Two-mode Rabi model with a Kerr term: bounds on ⟨σz⟩

A doublet (σz = ±1, σ₊ = σ₋† = |↑⟩⟨↓|) couples to untruncated oscillators a and b. In units of a's quantum,
H = a†a + 0.5b†b + 2.5σz + 0.5a†²a² + 0.2(ab + a†b†)(σ₊ + σ₋).
Enclose ⟨σz⟩ in the lowest of the states that H connects to |0,1,↓⟩ (no quanta in a, one in b).

Bounds are rounded outwards (lower ones down, upper ones up), and pivots are rounded down. Widths come from the printed numbers.

abσ₊ annihilates |0,1,↓⟩, and a†b†σ₊ and a†b†σ₋ alternately generate |0,1,↓⟩, |1,2,↑⟩, |2,3,↓⟩, |3,4,↑⟩, |4,5,↓⟩, …. In this chain d(n) = ⟨n|H|n⟩ and β(n) = ⟨n−1|H|n⟩², counting sites from 0.
|2j,2j+1,↓⟩: d(2j) = 2j + 0.5(2j+1) − 2.5 + 0.5(2j)(2j−1) = 2j² + 2j − 2, β(2j) = 0.04(2j+1)(2j).
|2j+1,2j+2,↑⟩: d(2j+1) = (2j+1) + 0.5(2j+2) + 2.5 + 0.5(2j+1)(2j) = 2j² + 4j + 4.5, β(2j+1) = 0.04(2j+2)(2j+1).
Thus d = −2, 4.5, 2, 10.5, 10, 20.5, 22, 34.5, … and β = 0, 0.08, 0.24, 0.48, 0.8, 1.2, 1.68, 2.24, ….

The lowest state is a trial state for H + εσz, whose lowest level therefore obeys E(ε) ≤ E(0) + ε⟨σz⟩. So E(0) is needed from above, and E(±ε) from below. The state ψ = (50, −2) has Σψ² = 2504 and Σdψ² = −5000 + 18 = −4982, and the links subtract 2(100√0.08) ≥ 56.56, so ⟨H⟩ ≤ (−4982 − 56.56)/2504 ≤ −2.0122. Its own value of σz, (−2500 + 4)/2504 ≈ −0.997, is no bound.

For ε = 0.05, d(2j) = 2j² + 2j − 2.05 and d(2j+1) = 2j² + 4j + 4.55. For any weight q > 0, a link can lower the energy by at most qψ(n)² + (β/q)ψ(n−1)², by a completed square. So H ≥ diag R, with R(n) = d(n) − q(n) − β(n+1)/q(n+1) and q(0) = 0. The weights q(2j) = 1.25(2j+1) and q(2j+1) = 2.5(2j+2) give, for n ≥ 1,
R(2j) = 2j² + 2j − 2.05 − 1.25(2j+1) − 0.016(2j+1) = 2j² − 0.532j − 3.316,
R(2j+1) = 2j² + 4j + 4.55 − 2.5(2j+2) − 0.032(2j+2) = 2j² − 1.064j − 0.514.
Beyond site 3, R(n) ≥ R(4) = 3.62 ≥ x = −2.0624, so there the pivots of H − x, eliminated inwards by p(n) = d(n) − x − β(n+1)/p(n+1), are at least q(n). From q(4) = 6.25, rounding down:
p(3): 12.6124 − 0.8/6.25 → 12.4844
p(2): 4.0124 − 0.48/12.4844 → 3.9739
p(1): 6.6124 − 0.24/3.9739 → 6.552
p(0): 0.0124 − 0.08/6.552 → 0.0001
All are positive, so E(0.05) ≥ −2.0624.

For ε = −0.05, d(2j) = 2j² + 2j − 1.95 and d(2j+1) = 2j² + 4j + 4.45. The same q gives R(2j) = 2j² − 0.532j − 3.216 and R(2j+1) = 2j² − 1.064j − 0.614. Beyond site 3, R(n) ≥ R(4) = 3.72 ≥ x = −1.9627, and from q(4) = 6.25:
p(3): 12.4127 − 0.8/6.25 → 12.2847
p(2): 4.0127 − 0.48/12.2847 → 3.9736
p(1): 6.4127 − 0.24/3.9736 → 6.3523
p(0): 0.0127 − 0.08/6.3523 → 0.0001
So E(−0.05) ≥ −1.9627.

Hence ⟨σz⟩ ≥ (−2.0624 + 2.0122)/0.05 = −1.004 (which is trivial) and ⟨σz⟩ ≤ (−2.0122 + 1.9627)/0.05 = −0.99. With more digits in the energies:
last site kept | ε | lower | upper | width/range of σz
1 | ±0.1 | −0.9975 | −0.9948 | 0.0014
1 | ±0.01 | −1.009 | −0.983 | 0.013
1 | ±0.001 | −1.12 | −0.87 | 0.13
3 | ±0.1 | −0.99628 | −0.99604 | 1.2e-4
3 | ±0.01 | −0.996177 | −0.996150 | 1.4e-5
3 | ±0.001 | −0.996177 | −0.996150 | 1.4e-5
5 | ±0.1 | −0.99628 | −0.99604 | 1.2e-4
5 | ±0.01 | −0.996176 | −0.996151 | 1.3e-5
5 | ±0.001 | −0.9961650 | −0.9961625 | 1.3e-6

The curvature −E″(0) ≈ 0.0024 adds about 0.0024|ε| to the width at small ε, while errors in the energies are divided by |ε|. From the row with last site 5 and ε = ±0.001, −0.9961650 ≤ ⟨σz⟩ ≤ −0.9961625.